Is there a gap in a chain that penalizes one entangled pair state?

Each site of an infinite chain has the states |0⟩, |1⟩, |2⟩, |3⟩, and H = Σhᵢ, where hᵢ acts on 2 consecutive sites as P₁ + P₂, with orthogonal projectors on
P₁: |02⟩ − 2|11⟩ + |23⟩ − |30⟩
P₂: the span of |20⟩, |21⟩
Bound Δ, the infimum of the positive spectrum over all finite defects and domain walls between zero-energy states.

Lower bounds on the levels εₘ are rounded down.

Up to period 3, the repeating patterns on which no term acts are 0, 2, 3, 01, 13, 001, 031 and 133.

On 3 sites, h₁+h₂ splits the strings on which it acts into connected classes:
002 011 023 030 113 233 303 (and 1 more with this spectrum): [[1,−2,1,−1,0,0,0], [−2,4,−2,2,0,0,0], [1,−2,2,−1,−2,1,−1], [−1,2,−1,1,0,0,0], [0,0,−2,0,4,−2,2], [0,0,1,0,−2,1,−1], [0,0,−1,0,2,−1,1]]/7, eigenvalues 0 (×5), 6/7, 8/7
020 110 202 211 223 230 300: [[8,−2,0,0,0,1,−1], [−2,4,0,0,0,−2,2], [0,0,8,−2,1,−1,0], [0,0,−2,11,−2,2,0], [0,0,1,−2,1,−1,0], [1,−2,−1,2,−1,2,−1], [−1,2,0,0,0,−1,1]]/7, characteristic polynomial x²(x − 1)(49x⁴ − 196x³ + 251x² − 110x + 11), eigenvalues 0 (×2), 0.140, 0.629, 1, 1.37, …
021 102 111 123 130 231 301: [[8,0,−2,0,0,1,−1], [0,1,−2,1,−1,0,0], [−2,−2,8,−2,2,−2,2], [0,1,−2,1,−1,0,0], [0,−1,2,−1,1,0,0], [1,0,−2,0,0,1,−1], [−1,0,2,0,0,−1,1]]/7, characteristic polynomial x⁴(x − 1)(49x² − 98x + 26), eigenvalues 0 (×4), (7 − √23)/7, 1, (7 + √23)/7
120 (and 11 more with this spectrum): 1

Lower bounds. Let εₘ be the least nonzero level of m consecutive terms with open ends. Terms more than 1 apart commute, so their products are ≥ 0, and ‖h‖ ≤ 1. Squaring the block and adding its translates, as Knabe did, then gives Δ ≥ (mεₘ − 1)/(m − 1), which no length below makes positive. A semidefinite program also looks for a γ for which H² − γH splits into positive m-term pieces and positive distant products, so Δ ≥ γ.
m | largest matrix | εₘ ≥ | in the class of | unknowns in the program | γ | seconds
2 | 7 | 0.1400 | 020 | 3 | fails (≈ −0.48) | 0.03
3 | 28 | 0.0746 | 0200 | 39 | fails (≈ −0.053) | 0.09
4 | 58 | 0.0454 | 02000 | 446 | none | 0.4
5 | 232 | 0.0303 | 020000 | – | not run | 0.4

Upper bounds. H maps a finite defect in such patterns only to other shapes and positions of it, and any positive level among these is at least Δ (z is the Bloch phase per step, tried at ±1). A search of hundreds of defects for low levels gave these examples:
- …000 2 333…, …000 11 333… and …000 30 333… form a closed class, which travels in steps of 1. On it 7H = [[2+z+z⁻¹,−2−2z⁻¹,−1−z⁻¹], [−2−2z,4,2], [−1−z,2,1]]. At z = −1 there are 2 zero modes, and the next level is 5/7.
- …222 3 000…, …222 02 000… and …222 11 000… form a closed class, which travels in steps of 1. On it 7H = [[2−z−z⁻¹,1−z⁻¹,−2+2z⁻¹], [1−z,15,−2], [−2+2z,−2,11]]. Its rank is 2 at z = 1, with null vector (1, 0, 0), but 3 at z = −1. So a band rises continuously from zero, as about 0.087 times the squared change in wave number.

Hence Δ = 0, and no block of any length could give a positive bound.